Whole electrons as constraints: formaldoxime (H₂CNOH) as the C–N bond stretches, (8e, 8o)

The model geometry is planar Cs, with these bond lengths in Å: C–N 1.26; N–O 1.39; C–H1 1.09; C–H2 1.08; O–H3 0.97. Angles: O–N–C 116°, H1–C–N 124°, H2–C–N 116°, H3–O–N 105°. Dihedrals: O–N–C–H1 0°, H3–O–N–C 180°. From there C–N is set to r = 1.26, 2.5, 3.1 and 4 Å, the pieces moving rigidly. At each point H is the Coulomb Hamiltonian of 8 electrons in the 8 active orbitals of a ¹A′ CASSCF/cc-pVDZ solution, with 8 inner orbitals (7 a′, 1 a″) kept full. This finite model is defined by its integrals in double precision, and its lower bounds say nothing about the continuum.

The active orbitals are rotated to diagonalize their Löwdin population on one side of the bond, A (C, H1 and H2), assigned to A if that exceeds ½, and made natural within each side. At 4 Å, A has orbitals 1 and 2 of these (Cs labels):
1 (a′): on C; C 2p 76%, C 2s 21%
2 (a″): C 2pπ
3 (a′): σ(O–H3); O 2p 65%, H3 1s 26%
4 (a′): σ(N–O); O 2p 55%, N 2p 41%
5 (a′): N 2p
6 (a″): N 2pπ
7 (a′): σ*(N–O); N 2p 48%, O 2p 32%
8 (a′): σ*(O–H3); H3 1s 59%, O 2p 23%, non-valence 11%

E(r) is H's lowest singlet eigenvalue, in millihartree (mEh) from −168.988 hartree, and the stretching energy is E(4 Å) − E(1.26 Å). Do the density-matrix lower bounds share out fractions of an electron, and what does it buy to forbid that?

Energy bounds are rounded outwards (lower ones down, upper ones up). The gaps and percentages that follow come from the printed numbers.

⟨H⟩ is linear in the one- and two-electron density matrices (the moments), so its minimum under conditions that every state obeys is a lower bound, here certified in interval arithmetic. The minimizing moments are called the optimum. With annihilators a, occupations n = a†a and their total N, ⟨B†B⟩ ≥ 0 for any linear combination B of monomials aa (D), a†a† (Q) or a†a (G). For aaa (T1) or a†aa (T2), the three-electron terms cancel in ⟨B†B + BB†⟩ ≥ 0. The moments are spin-invariant, and obey the sum rules ⟨X(N − 8)⟩ = ⟨XS_z⟩ = 0 for X = 1 or a†a.

A count K, meaning a sum of occupations with integer coefficients, has integer eigenvalues, so ⟨(K − j)(K − j − 1)⟩ ≥ 0 for every whole j. This cut is linear in the moments. It says that if ⟨K⟩ has the fractional part f, then K's variance is at least f(1 − f), where G only asks for 0.

Full CI gives a numerically exact trial state Ψ, and a stretching energy of 204.373 mEh. Each lower bound below is followed by its gap to the trial energy, as a share of that. N_A counts the active electrons on A, and is listed by its mean and variance (rounded and uncertified).
r | E ≤ | N_A in Ψ | E ≥ by DQG | its N_A | E ≥ by DQG+T1+T2 | its N_A
1.26 Å | 0.408 | 1.903, 0.637 | −7.95 (4.1%) | 1.904, 0.619 | 0.021 (0.19%) | 1.903, 0.636
2.5 Å | 197.901 | 1.992, 0.073 | 184.20 (6.7%) | 1.989, 0.073 | 197.107 (0.39%) | 1.990, 0.073
3.1 Å | 203.986 | 2.001, 0.011 | 193.70 (5.0%) | 2.001, 0.013 | 203.623 (0.18%) | 2.001, 0.011
4 Å | 204.781 | 2.000, 0.001 | 195.45 (4.6%) | 2.000, 0.001 | 204.507 (0.13%) | 2.000, 0.001
At 4 Å neither optimum clearly breaks the cut for N_A, but other counts can still be too sharp.

At 4 Å, Ψ has the leading weights |11221100⟩ 0.967, |11201120⟩ 0.015, |11021102⟩ 0.0078, |11111111⟩ 0.0037 (digits are occupations), and the mean occupations 1.00, 1.00, 1.98, 1.96, 1.00, 1.00, 0.04, 0.02. The DQG optimum has 1.00, 1.00, 1.97, 1.95, 1.00, 1.00, 0.05, 0.03. A search over coefficients 0 and ±1 now adds, at first one at a time, cuts that are violated by over 0.001 (n with no arrow counts both spins). Each line describes the optimum under the cuts above it, only the first few are shown, and a sum marked ≈ was taken before rounding. From DQG, each line's cut is the best of up to six tried.

From DQG, where E ≥ 195.45:
K = n₄↑ + n₆↓ + n₈↓ − n₄↓ − n₈↑ has the mean 0.500 and the variance 0.240, below 0.500×0.500 = 0.250 (in Ψ, 0.500 and 0.262). Imposing ⟨K(K − 1)⟩ ≥ 0 gives E ≥ 195.49, with 0.4% of the gap closed.
K = n₁ + n₃ + n₄ + n₅ + n₇ + n₈↑ − n₆ has the mean 4.9864 and the variance 0.0055, below 0.9864×0.0136 = 0.0134 (in Ψ, 4.9888 and 0.0111). Imposing ⟨(K − 4)(K − 5)⟩ ≥ 0 gains next to nothing.
K = n₂ + n₃↑ + n₄↑ + n₅↑ − n₃↓ − n₄↓ has the mean 1.4999 and the variance 0.2458, below 0.4999×0.5001 = 0.2500 (in Ψ, 1.5004 and 0.2594). Imposing ⟨(K − 1)(K − 2)⟩ ≥ 0 gives E ≥ 195.52, with 0.8% of the gap closed so far.

At 2.5 Å, the orbitals are 1 [C 2pπ, a″], 2 [on C, a′], 3 [σ(O–H3), a′], 4 [σ(N–O), a′], 5 [N 2p, a′], 6 [N 2pπ, a″], 7 [σ*(N–O), a′] and 8 [σ*(O–H3), a′], with the first 2 on A. Ψ has the leading weights |11221100⟩ 0.892, |10222100⟩ 0.035, |12220100⟩ 0.027, |11201120⟩ 0.014, and the mean occupations 1.00, 0.99, 1.98, 1.96, 1.01, 1.00, 0.04, 0.02. The DQG optimum has 1.00, 0.99, 1.97, 1.95, 1.01, 1.00, 0.05, 0.03.

From DQG, where E ≥ 184.20:
K = n₄↑ + n₆↓ + n₈↓ − n₄↓ − n₈↑ has the mean 0.5011 and the variance 0.2446, below 0.5011×0.4989 = 0.2500 (in Ψ, 0.5011 and 0.2643). Imposing ⟨K(K − 1)⟩ ≥ 0 gains next to nothing.
K = n₃↓ + n₄ + n₇ − n₁ − n₆ has the mean 0.9858 and the variance 0.0094, below 0.9858×0.0142 = 0.0140 (in Ψ, 0.9879 and 0.0151). Imposing ⟨K(K − 1)⟩ ≥ 0 gains next to nothing.

The lower bounds after up to 26 such cuts each (at most 12 a round), with the share of each gap that the cut for N_A alone closes, and that all of them close (– if the search found none violated by over 0.001 at the start, or there was no gap):
r | DQG and cuts | N_A alone | all cuts | DQG+T1+T2 and cuts | N_A alone | all cuts
1.26 Å | −7.92 (4.1%) | – | 0.4% | 0.021 (0.19%) | – | –
2.5 Å | 184.25 (6.7%) | – | 0.4% | 197.107 (0.39%) | – | –
3.1 Å | 193.78 (5.0%) | – | 0.8% | 203.623 (0.18%) | – | –
4 Å | 195.57 (4.5%) | – | 1.3% | 204.507 (0.13%) | – | –

At 4 Å, DQG with cuts (15 s, the whole search included) is still looser than DQG+T1+T2 without (6.4 s). In this orbital space the stretching energy is at least 195.45 − 0.408 = 195.042 mEh by DQG, and at least 204.507 − 0.408 = 204.099 by DQG+T1+T2.